Ground state of a quantum graph with two independent loops and seven Dirichlet ends

The wires are AB, AC, AD, BE, CF, DK, EG, FH, FI, HJ, IK, JK, BO, CO, DO, EO, HO, IO, JO of length 1. On each, the Hamiltonian is −d²/dx². At an end marked O, ψ = 0. At the vertices A to K, ψ is continuous and its outgoing slopes add up to zero. Bound the lowest level λ₁.

Bounds are rounded outwards (lower ones down, upper ones up), and the tabulated energies are rounded up. Gaps come from the printed bounds.

The total length is 19, and cutting EG would isolate a part from O, so rearrangement onto an interval with one free end gives λ₁ ≥ π²/1444 ≥ 0.00683.

The torsion function w solves −w″ = 1. Its vertex values, named after the vertices, obey Σ(own − neighbour's)/ℓ = Σℓ/2, summed over a vertex's wires, of lengths ℓ:

6A − 2B − 2C − 2D = 3
−2A + 6B − 2E = 3
−2A + 6C − 2F = 3
−2A + 6D − 2K = 3
−2B + 6E − 2G = 3
−2C + 6F − 2H − 2I = 3
−2E + 2G = 1
−2F + 6H − 2J = 3
−2F + 6I − 2K = 3
−2H + 6J − 2K = 3
−2D − 2I − 2J + 6K = 3

So (A, B, C, D, E, F, G, H, I, J, K) = (1335, 1016, 1133, 1133, 990, 1341, 1231, 1032, 1135, 1032, 1341)/482.

wire | ℓ | w, with x from the first end | maximum | ∫w | ∫w²
AB | 1 | 1335/482 − 39x/241 − x²/2 | 2.770 at A | 2.522 | 6.399
AC | 1 | 1335/482 + 39x/482 − x²/2 | 2.773 at x = 39/482 | 2.643 | 7.004
AD | 1 | 1335/482 + 39x/482 − x²/2 | 2.773 at x = 39/482 | 2.643 | 7.004
BE | 1 | 508/241 + 215x/482 − x²/2 | 2.207 at x = 215/482 | 2.164 | 4.686
CF | 1 | 1133/482 + 449x/482 − x²/2 | 2.7845 at x = 449/482 | 2.650 | 7.038
DK | 1 | 1133/482 + 449x/482 − x²/2 | 2.7845 at x = 449/482 | 2.650 | 7.038
EG | 1 | 495/241 + x − x²/2 | 2.554 at G | 2.387 | 5.721
FH | 1 | 1341/482 − 34x/241 − x²/2 | 2.782 at F | 2.545 | 6.512
FI | 1 | 1341/482 + 35x/482 − x²/2 | 2.785 at x = 35/482 | 2.652 | 7.049
HJ | 1 | 516/241 + x/2 − x²/2 | 2.266 at x = 1/2 | 2.224 | 4.949
IK | 1 | 1135/482 + 447x/482 − x²/2 | 2.785 at x = 447/482 | 2.652 | 7.049
JK | 1 | 516/241 + 275x/241 − x²/2 | 2.782 at K | 2.545 | 6.512
BO | 1 | 508/241 − 775x/482 − x²/2 | 2.108 at B | 1.137 | 1.665
CO | 1 | 1133/482 − 446x/241 − x²/2 | 2.351 at C | 1.259 | 2.046
DO | 1 | 1133/482 − 446x/241 − x²/2 | 2.351 at D | 1.259 | 2.046
EO | 1 | 495/241 − 749x/482 − x²/2 | 2.054 at E | 1.110 | 1.586
HO | 1 | 516/241 − 791x/482 − x²/2 | 2.141 at H | 1.154 | 1.715
IO | 1 | 1135/482 − 447x/241 − x²/2 | 2.355 at I | 1.261 | 2.053
JO | 1 | 516/241 − 791x/482 − x²/2 | 2.141 at J | 1.154 | 1.715

For a positive function, the least value of −w″/w is a lower bound (Barta), so λ₁ ≥ 1/max w ≥ 0.3590. As a trial state, w gives λ₁ ≤ ∫w/∫w² ≈ 38.61/89.79, at most 0.4301.

Grounding one more vertex (ψ = 0 there) gives a lowest level of at most λ₂. The new torsion function peaks at 2.205 for A, 2.578 for B, 7/3 for C, 7/3 for D, 2.705 for E, 2.432 for F, 2.747 for G, 2.498 for H, 2.475 for I, 2.498 for J and 2.432 for K. With A grounded it has B = 1, C = 11/9, D = 11/9, E = 3/2, F = 13/6, G = 2, H = 11/6, I = 35/18, J = 11/6, K = 13/6 and peaks on FI and on IK, so Barta gives λ₂ ≥ 0.453.

With more digits, the energy of w is 38.6113/89.7869 ≈ 0.430033, and its variance is 19/89.7869 − 0.430033² ≈ 0.02668. Temple's bound is 0.430033 − 0.02668/(0.453 − 0.430033), which leaves nothing. Each further step solves −v″ = w and replaces w by v. The table gives its energy and variance, and Temple's bound both with λ₂ ≥ 0.453 and with λ₂ ≥ 0.662, which an exact count of levels proves.

step | upper | variance | lower, with 0.453 | with 0.662 | smaller gap/upper | time so far
1 | 0.4301 | 0.02668 | no bound | 0.3150 | 27% | <1 ms
2 | 0.42640 | 0.0002314 | 0.41770 | 0.42541 | 0.23% | 3 ms
3 | 0.426062 | 5.09×10⁻⁵ | 0.42417 | 0.42584 | 0.052% | 5 ms
4 | 0.425946 | 1.892×10⁻⁵ | 0.425246 | 0.425865 | 0.019% | 8 ms